Three electrons on a ring with two barriers

Three electrons (ħ = m = 1) move in the continuum on a ring of circumference 4, with −2 ≤ x ≤ 2, in the potential v(x) = 2χ[−1.5, −0.5] + χ[0.5, 1.5], where χ is 1 on its interval and 0 elsewhere. They have the softened Coulomb repulsion w(r) = 1/√(r² + 1) along the chord r = (4/π)|sin(πΔx/4)|. E is the lowest doublet without flux. What does a flux Φ of half a quantum do?

Bounds, including those on w and one-electron levels, are rounded outwards (lower ones down, upper ones up). Tabulated gaps come from the printed numbers.

The lowest one-electron levels are:
Φ | orbital | free wavenumber | energy to first order in v | certified at least
0 | 1 | 0 | 0 + 0.750 | 0.616
0 | 2, 3 | ±(1/2)π | 1.234 + 0.750 ± 0.477 | 1.478, 2.442
0 | 4, 5 | ±π | 4.935 + 0.750 ± 0 | 5.649, 5.793
½ | 1, 2 | ±(1/4)π | 0.308 + 0.750 ± 0.225 | 0.784, 1.054
½ | 3, 4 | ±(3/4)π | 2.776 + 0.750 ± 0.075 | 3.445, 3.751
Dropping w gives E ≥ 2 × 0.616 + 1.478 = 2.710, and w ≥ w(4/π) ≥ 0.617 for each of three pairs raises that to 4.561.

A preliminary trial state gives E ≤ 4.94. Bazley's inequality w ≥ P[P(w + c)⁻¹P]⁻¹P − c holds for any projection P and shift c > 0. If P keeps the orbital products with energy under the cutoff 4.94 + 3c, all others stay at or above 4.94, and a finite matrix gives the bound. Projected singly, the pairs in the orbitals (1,1,2), even or odd under exchange, would trade means for harmonic means:
pair | number | ⟨w⟩ | 1/⟨1/(w + 0.15)⟩ − 0.15
(1,1) even | 1 | 0.782 | 0.763
(1,2) odd | 1.5 | 0.779 − 0.107 ≈ 0.672 | 0.667
(1,2) even | 0.5 | 0.779 + 0.107 ≈ 0.886 | 0.874
First order is about 2.710 + 0.782 + 1.5 × 0.672 + 0.5 × 0.886 ≈ 4.943. The cutoff 5.39 keeps five doublets and gives 4.923. The best trial state's main configurations in the first eight orbitals have these uncertified weights.
orbitals | energy | in that matrix's lowest state | in the best trial state
(1,1,2) | 2 × 0.616 + 1.478 = 2.710 | 0.9994 | 0.9987
(1,2,3) | 0.616 + 1.478 + 2.442 = 4.536 | 0.0006 | 0.0006
(2,3,3) | 1.478 + 2 × 2.442 = 6.362 | left out | 0.0004
all others | – | under 0.0005 | 0.0003

Rayleigh–Ritz gives upper bounds, and gaps are relative to w's effect, 2.23.
c | cutoff | states | lower | upper | gap | time
0.15 | 5.39 | 5 | 4.923 | 4.943 | 0.90% | 20 ms
1 | 7.94 | 14 | 4.9361 | 4.9398 | 0.17% | 20 ms
3 | 13.94 | 41 | 4.93865 | 4.93887 | 0.0099% | 30 ms
7 | 25.94 | 117 | 4.93873 | 4.93884 | 0.0049% | 30 ms
15 | 49.94 | 336 | 4.938739 | 4.938839 | 0.0045% | 80 ms
30 | 94.94 | 914 | 4.938739 | 4.938839 | 0.0045% | 0.49 s
So 4.938739 ≤ E ≤ 4.938839. Even without w, the enclosures of the orbital energies would leave a gap of 9.8×10⁻⁵. The trial state has ⟨Σw⟩ ≈ 2.22 and largest natural occupations 1.999, 1.000, 0.001, under 0.001.

The same method encloses the other states.
state | bound without w | main orbitals and weight | lower | upper | minus E
lowest quartet at Φ = 0 | 4.536 | (1,2,3), over 99% | 6.66165 | 6.66177 | [1.722811, 1.723031]
lowest doublet at Φ = ½ | 2.622 | (1,1,2), over 99% | 4.859138 | 4.859235 | [−0.079701, −0.079504]
lowest quartet at Φ = ½ | 5.283 | (1,2,3), over 99% | 7.41076 | 7.41089 | [2.471921, 2.472151]
The flux lowers the ground state by between 0.079504 and 0.079701. The ground state is a doublet at both fluxes.

Other repulsions give:
w | ground state at Φ = 0 | at Φ = ½ | shift
0.1/√(r² + 1) | doublet [2.93405, 2.93416] | doublet [2.84765, 2.84775] | [−0.08651, −0.08630]
0.25/√(r² + 1) | doublet [3.26868, 3.26879] | doublet [3.18353, 3.18363] | [−0.08526, −0.08505]
0.5/√(r² + 1) | doublet [3.82593, 3.82604] | doublet [3.74275, 3.74286] | [−0.08329, −0.08307]
1.5/√(r² + 1) | doublet [6.04941, 6.04952] | doublet [5.97290, 5.97301] | [−0.07662, −0.07640]